Solvable potentials from below for a quadratic potential with a 1/r³ core in two dimensions

(a) A particle in two dimensions has H = −∇² + V with V = r²/4 + 2/r³ (ħ²/2m = 1). E₀ < E₁ < … are its levels among radial states. Bound the first levels from below, each by its own solvable potential, and enclose the spacing E₁ − E₀.
(b) E₀ < E₁ < … are its levels with angular momentum ℓ = 3. The rest is as in (a).

Bounds are rounded outwards (lower ones down, upper ones up). Percentages and bounds on E₁ − E₀ come from the rounded numbers as printed.

(a) Here ∇²ψ = ψ″ + ψ′/r, with weight r.

By the min–max principle, V ≥ V₀ + C everywhere puts each level at least C above the matching level of V₀. The best V₀ can differ for each n.

Level n = 0. The isotonic potential V₀ = r²/4 + 16/(9r²) has levels eₙ = (1/2)(4n + 14/3). Since
  r³(V − V₀ + 16/75) = 16r³/75 − 16r/9 + 2 = (r − 5/3)²(16r/75 + 32/45) + 2/81 ≥ 0
min–max gives E₀ ≥ 7/3 − 16/75 = 53/25.

Level n = 1. With the same comparison to V₀ = r²/4 + 16/(9r²), min–max gives E₁ ≥ 13/3 − 16/75 = 103/25.

Level n = 2. The isotonic potential V₀ = r²/4 + 9/(4r²) has levels eₙ = (1/2)(4n + 5). Since
  r³(V − V₀ + 27/64) = 27r³/64 − 9r/4 + 2 = (r − 4/3)²(27r/64 + 9/8) ≥ 0
min–max gives E₂ ≥ 13/2 − 27/64 = 389/64.

Upper bounds. The eigenvalues of H on any two-dimensional subspace, its Ritz values, lie above E₀ and E₁ in turn. Take φ = r^(9/2) e^(−5r/2) and the orthogonal χ = (r − 11/5)φ. Matrix elements are taken as (g, Hh) = ∫(g′h′ + Vgh). Averaging over the normalized φ², ⟨rⁿ⁺¹⟩/⟨rⁿ⟩ = (n + 11)/5, so ⟨1/r³⟩ = 25/144, ⟨1/r²⟩ = 5/18, ⟨1/r⟩ = 1/2, ⟨r⟩ = 11/5, ⟨r²⟩ = 132/25, ⟨r³⟩ = 1716/125 and ⟨r⁴⟩ = 24024/625. Then
  (φ, Hφ) = ⟨r²/4 + 25/4 − 45/(2r) + 81/(4r²) + 2/r³⟩ = 33/25 + 25/4 − 45/4 + 45/8 + 25/72 = 2063/900
  (φ, Hχ) = ⟨r³/4 − 11r²/20 + 25r/4 − 155/4 + 297/(4r) − 851/(20r²) − 22/(5r³)⟩ = 429/125 − 363/125 + 55/4 − 155/4 + 297/8 − 851/72 − 55/72 = 209/3000
  (χ, Hχ) = ⟨r⁴/4 − 11r³/10 + 373r²/50 − 55r + 341/2 − 1079/(5r) + 8921/(100r²) + 242/(25r³)⟩ = 6006/625 − 9438/625 + 24618/625 − 121 + 341/2 − 1079/10 + 8921/360 + 121/72 = 44071/22500
  ‖χ‖² = ⟨r² − 22r/5 + 121/25⟩ = 132/25 − 242/25 + 121/25 = 11/25
The Ritz values solve (E − 2063/900)(E − 44071/9900) = 3971/360000, so E₀ ≤ 16691/4950 − √((3563/3300)² + 3971/360000) < 2.29 and E₁ ≤ 16691/4950 + √((3563/3300)² + 3971/360000) < 4.46.

So 2.12 ≤ E₀ ≤ 2.29 and 4.12 ≤ E₁ ≤ 4.46, which gives 1.83 ≤ E₁ − E₀ ≤ 2.34. Numerically (not certified) the levels are 2.251, 4.367 and 6.448, so the lower bounds 2.12, 4.12 and 6.07 miss by 6.2%, 12% and 18% of the first spacing.

(b) Writing ψ = r³e^(3iθ)f(r) makes f a radial function in 8 dimensions, with ∇²f = f″ + 7f′/r and weight r⁷.

Level n = 0. The isotonic potential V₀ = r²/4 + 31/(25r²) has levels eₙ = (1/2)(4n + 42/5). Since
  r³(V − V₀ + 31/432) = 31r³/432 − 31r/25 + 2 = (r − 12/5)²(31r/432 + 31/90) + 2/125 ≥ 0
min–max gives E₀ ≥ 21/5 − 31/432 = 8917/2160.

Level n = 1. The isotonic potential V₀ = r²/4 + 297/(256r²) has levels eₙ = (1/2)(4n + 67/8). Since
  r³(V − V₀ + 1/16) = r³/16 − 297r/256 + 2 = (r − 5/2)²(r/16 + 5/16) + 3r/256 + 3/64 ≥ 0
min–max gives E₁ ≥ 99/16 − 1/16 = 49/8.

Level n = 2. With the same comparison to V₀ = r²/4 + 297/(256r²), min–max gives E₂ ≥ 131/16 − 1/16 = 65/8.

Upper bounds. Take φ = r⁵ e^(−3r) and the orthogonal χ = (r − 3)φ. Averaging over the normalized φ², ⟨rⁿ⁺¹⟩/⟨rⁿ⟩ = (n + 18)/6, so ⟨1/r³⟩ = 9/170, ⟨1/r²⟩ = 9/68, ⟨1/r⟩ = 6/17, ⟨r⟩ = 3, ⟨r²⟩ = 19/2, ⟨r³⟩ = 95/3 and ⟨r⁴⟩ = 665/6. Then
  (φ, Hφ) = ⟨r²/4 + 9 − 30/r + 25/r² + 2/r³⟩ = 19/8 + 9 − 180/17 + 225/68 + 9/85 = 2857/680
  (φ, Hχ) = ⟨r³/4 − 3r²/4 + 9r − 60 + 120/r − 73/r² − 6/r³⟩ = 95/12 − 57/8 + 27 − 60 + 720/17 − 657/68 − 27/85 = 337/2040
  (χ, Hχ) = ⟨r⁴/4 − 3r³/2 + 45r²/4 − 90r + 315 − 448/r + 213/r² + 18/r³⟩ = 665/24 − 95/2 + 855/8 − 270 + 315 − 2688/17 + 1917/68 + 81/85 = 793/255
  ‖χ‖² = ⟨r² − 6r + 9⟩ = 19/2 − 18 + 9 = 1/2
The Ritz values solve (E − 2857/680)(E − 1586/255) = 113569/2080800, so E₀ ≤ 21259/4080 − √((4117/4080)² + 113569/2080800) < 4.175 and E₁ ≤ 21259/4080 + √((4117/4080)² + 113569/2080800) < 6.247.

So 4.128 ≤ E₀ ≤ 4.175 and 6.125 ≤ E₁ ≤ 6.247, which gives 1.950 ≤ E₁ − E₀ ≤ 2.119. Numerically (not certified) the levels are 4.1465, 6.1705 and 8.1910, so the lower bounds 4.128, 6.125 and 8.125 miss by 0.91%, 2.2% and 3.3% of the first spacing.